Two equal rooms joined by two doors

The hard box 0 < x < 10, 0 < y < 6 has a thin hard wall at x = 5, open for 1 < y < 2 and 3 < y < 5. Bound the lowest levels of the continuum −∇².

Bounds, including those on the lowest level's shift, are rounded outwards (lower ones down, upper ones up). Gaps and the shift come from the printed numbers.

Without the wall, the first levels are 17π²/450 = 0.3729 and 61π²/900 = 0.6689399. With the doors shut, the first is 61π²/900 = 0.6689399. At energy E, the mode sin qy with q = mπ/6 has κ = √(q² − E), and with unit value at the wall and zero at both ends, its slope drops there by D = 2κ coth 5κ.

Weinstein's method lowers the levels by relaxing ψ = 0 on the wall to the single condition ∫gψ dy = 0. Take g = 1 on (0, 0.75), 5 on (0.75, 1), 8 on (2, 2.25), 5 on (2.25, 2.75), 12 on (2.75, 3), 9 on (5, 5.25) and 1 on (5.25, 6), so that G = ∫g sin qy dy = [1 + 4 cos(3q/4) − 5 cos(q) + 8 cos(2q) − 3 cos(9q/4) + 7 cos(11q/4) − 12 cos(3q) + 9 cos(5q) − 8 cos(21q/4) − cos(6q)]/q. At E = 0.584:

m | κ | D | G | G²/D ≤
1 | 0.55664i | −2.972 | 9.029 | −27.43
2 | 0.7160 | 1.434 | 2.417 | 4.08
3 | 1.3724 | 2.745 | −0.837 | 0.26
4 | 1.950 | 3.900 | −5.700 | 8.34
5 | 2.504 | 5.008 | 5.738 | 6.58
6 | 3.047 | 6.094 | 3.742 | 2.30
7 | 3.5846 | 7.169 | 0.718 | 0.08
8 | 4.1185 | 8.237 | −1.790 | 0.39
9 | 4.650 | 9.300 | −2.010 | 0.44
10 | 5.180 | 10.36 | 1.699 | 0.28

The later terms add at most 4.64, for a total of at most −0.04. A negative total means that the constraint removes the one level below E, so λ₁ ≥ 0.584. From above, let ψ solve −∇²ψ = Eψ in each room. Across the doors it is piecewise linear, with 0 at the ends and 3 at 1.5, 6 at 3.5, 6 at 4 and 5 at 4.5. Its transform is F = [−6 sin(q) + 12 sin(3q/2) − 6 sin(2q) − 12 sin(3q) + 12 sin(7q/2) + 2 sin(4q) + 8 sin(9q/2) − 10 sin(5q)]/q². At E = 0.602:

m | κ | D | F | F²D ≤
1 | 0.57258i | −4.002 | 8.277 | −274.1
2 | 0.7033 | 1.409 | −4.983 | 35.0
3 | 1.366 | 2.732 | 0.671 | 1.3
4 | 1.9454 | 3.891 | 4.738 | 87.4
5 | 2.5004 | 5.001 | −4.023 | 81.0
6 | 3.0443 | 6.089 | −1.6211 | 16.1
7 | 3.582 | 7.164 | 0.4094 | 1.3
9 | 4.648 | 9.296 | 0.435 | 1.8
10 | 5.178 | 10.36 | 0.053 | 0.1
11 | 5.707 | 11.414 | 1.4831 | 25.2

The modes that the table skips have F = 0. The later terms add at most 22.4, for a total of at most −2.5. This has the sign of ∫|∇ψ|² − Eψ², so λ₁ ≤ 0.602. With several functions of each kind the sums become matrices, whose negative eigenvalues count the levels. The first row below starts afresh, with a constant g on each piece of wall and a single hat function in each door, and later rows subdivide these, most finely near the wall's tips. Levels that the first row already fixes to within 0.05% are left out.

functions g, ψ | λ₁ | λ₃ | λ₅ | λ₁'s gap/shift | time
3, 2 | 0.572 to 0.612 | 1.29 to 1.41 | 1.543 to 1.635 | 51% | 80 ms
10, 8 | 0.584 to 0.596 | 1.348 to 1.369 | 1.567 to 1.594 | 15% | 0.1 s
20, 16 | 0.5883 to 0.5911 | 1.356 to 1.362 | 1.576 to 1.584 | 3.5% | 0.2 s
44, 36 | 0.58954 to 0.58977 | 1.358 to 1.359 | 1.579 to 1.581 | 0.29% | 0.3 s

The shift of λ₁ from the shut room is 0.07916 to 0.07940, and the table divides by the first. This shift is also the splitting from the lowest odd state, since that ignores the doors.